Landau levels with both Rashba and Dresselhaus coupling

An electron in the continuum plane has H = ½π² + (σ_xπ_y − σ_yπ_x) + ½(σ_xπ_x − σ_yπ_y), with π = p + (−y, x) for a field B = 2, Pauli matrices σ and ħ = m = e = 1. With n the Landau index, the parity (−1)ⁿσ_z is conserved. Enclose E, the lowest Landau level of parity −1.

Bounds, including intermediate ones, are rounded outwards (lower ones down, upper ones up). Relative gaps and percentages come from the printed numbers.

The state (n, σ_z) has energy 2(n + ½). The Rashba term joins (n, ↑) to (n + 1, ↓), with the squared element 2·2·1²(n + 1) = 4(n + 1). The Dresselhaus term joins (n, ↓) to (n + 1, ↑), with (n + 1). The sector is a chain with energies aᵢ and bonds bᵢ from i to i + 1:
i | n, spin | aᵢ | bᵢ²
0 | 0, ↓ | 1 | 1
1 | 1, ↑ | 3 | 8
2 | 2, ↓ | 5 | 3
3 | 3, ↑ | 7 | 16
4 | 4, ↓ | 9 | 5
5 | 5, ↑ | 11 | 24
6 | 6, ↓ | 13 | 7
7 | 7, ↑ | 15 | 32
8 | 8, ↓ | 17 | 9
9 | 9, ↑ | 19 | 40

Completing the square on the lowering operator leaves 1 − 2 = −1 for ↑ and 1 − 0.5 = 0.5 for ↓, so H ≥ −1.

Cutting the chain gives upper bounds. For lower bounds, Cauchy–Schwarz trades each bond b of the tail for shifts −w and −b²/w of its two sites. If the tail then stays above ε, there are at most as many levels below ε as negative pivots dᵢ = aᵢ − ε − bᵢ²/dᵢ₊₁.

Keep 4 sites, with w alternating between 2 and 0.56 from b₃ on. Site 4 becomes 9 − 0.56 − 16/2 ≥ 0.440, and site 5 becomes 11 − 2 − 5/0.56 ≥ 0.071. Every two sites these rise by 0 and 0.43. At ε = 0.071:
  d₃ = 6.929 − 2 ≈ 4.929
  d₂ = 4.929 − 3/4.929 ≈ 4.3204
  d₁ = 2.929 − 8/4.3204 ≈ 1.0773
  d₀ = 0.929 − 1/1.0773 ≈ 0.00075
With no negative pivots, E ≥ 0.071. The plain cut at ε = 0.099 has
  d₃ = 6.901
  d₂ = 4.901 − 3/6.901 ≈ 4.4663
  d₁ = 2.901 − 8/4.4663 ≈ 1.1098
  d₀ = 0.901 − 1/1.1098 ≈ −0.000063
With one negative pivot, E ≤ 0.099.

Keep 8 sites, with w alternating between 2 and 0.54 from b₇ on. Site 8 becomes 17 − 0.54 − 32/2 ≥ 0.4600000, and site 9 becomes 19 − 2 − 9/0.54 ≥ 0.3333333. Every two sites these rise by 0 and 0.30. At ε = 0.0730722:
  d₇ = 14.9269278 − 2 ≈ 12.926928
  d₆ = 12.9269278 − 7/12.926928 ≈ 12.3854225
  d₅ = 10.9269278 − 24/12.3854225 ≈ 8.9891659
  d₄ = 8.9269278 − 5/8.9891659 ≈ 8.37070267
  d₃ = 6.9269278 − 16/8.37070267 ≈ 5.01549926
  d₂ = 4.9269278 − 3/5.01549926 ≈ 4.32878196
  d₁ = 2.9269278 − 8/4.32878196 ≈ 1.07883287
  d₀ = 0.9269278 − 1/1.07883287 ≈ 0.00000017
With no negative pivots, E ≥ 0.0730722. The plain cut at ε = 0.0730754 has
  d₇ = 14.9269246
  d₆ = 12.9269246 − 7/14.9269246 ≈ 12.4579733
  d₅ = 10.9269246 − 24/12.4579733 ≈ 9.0004475
  d₄ = 8.9269246 − 5/9.0004475 ≈ 8.37139667
  d₃ = 6.9269246 − 16/8.37139667 ≈ 5.01565452
  d₂ = 4.9269246 − 3/5.01565452 ≈ 4.328797279
  d₁ = 2.9269246 − 8/4.328797279 ≈ 1.078836209
  d₀ = 0.9269246 − 1/1.078836209 ≈ −0.00000017
With one negative pivot, E ≤ 0.0730754.

In exact arithmetic, with gaps relative to the cyclotron energy 2:
sites | first w | lower | upper | relative gap | seconds
1 | 1 | −0.1 | 1.1 | 0.60 | 0.03
2 | 2 | −0.01 | 0.59 | 0.30 | 0.04
3 | 0.61 | 0.071 | 0.159 | 0.044 | 0.04
4 | 2 | 0.071 | 0.099 | 0.014 | 0.03
5 | 0.57 | 0.0730 | 0.0754 | 0.0012 | 0.04
6 | 2 | 0.07305 | 0.07350 | 2.3e-4 | 0.04
8 | 2 | 0.0730722 | 0.0730754 | 1.6e-6 | 0.04
10 | 2 | 0.073072357 | 0.073072370 | 6.5e-9 | 0.04

The eigenstate's weights on sites 0 to 7 are about 0.43851, 0.37676, 0.16085, 0.01918, 0.00438, 2.7e-4, 4.2e-5 and 1.8e-6 (uncertified). They give ⟨σ_z⟩ ≈ −0.208. Second-order perturbation theory from site 0 gives 1 − 1/2 ≈ 0.500, which is above the best upper bound by 21% of 2.

The first three levels of each parity:
parity | level | lower | upper
+1 | 1 | −0.40142 | −0.40141
+1 | 2 | 1.86263 | 1.86264
+1 | 3 | 4.21100 | 4.21101
−1 | 1 | 0.07307 | 0.07308
−1 | 2 | 1.55621 | 1.55622
−1 | 3 | 3.44514 | 3.44515
The ground level has parity +1, and the first gap lies between 0.47448 and 0.47450.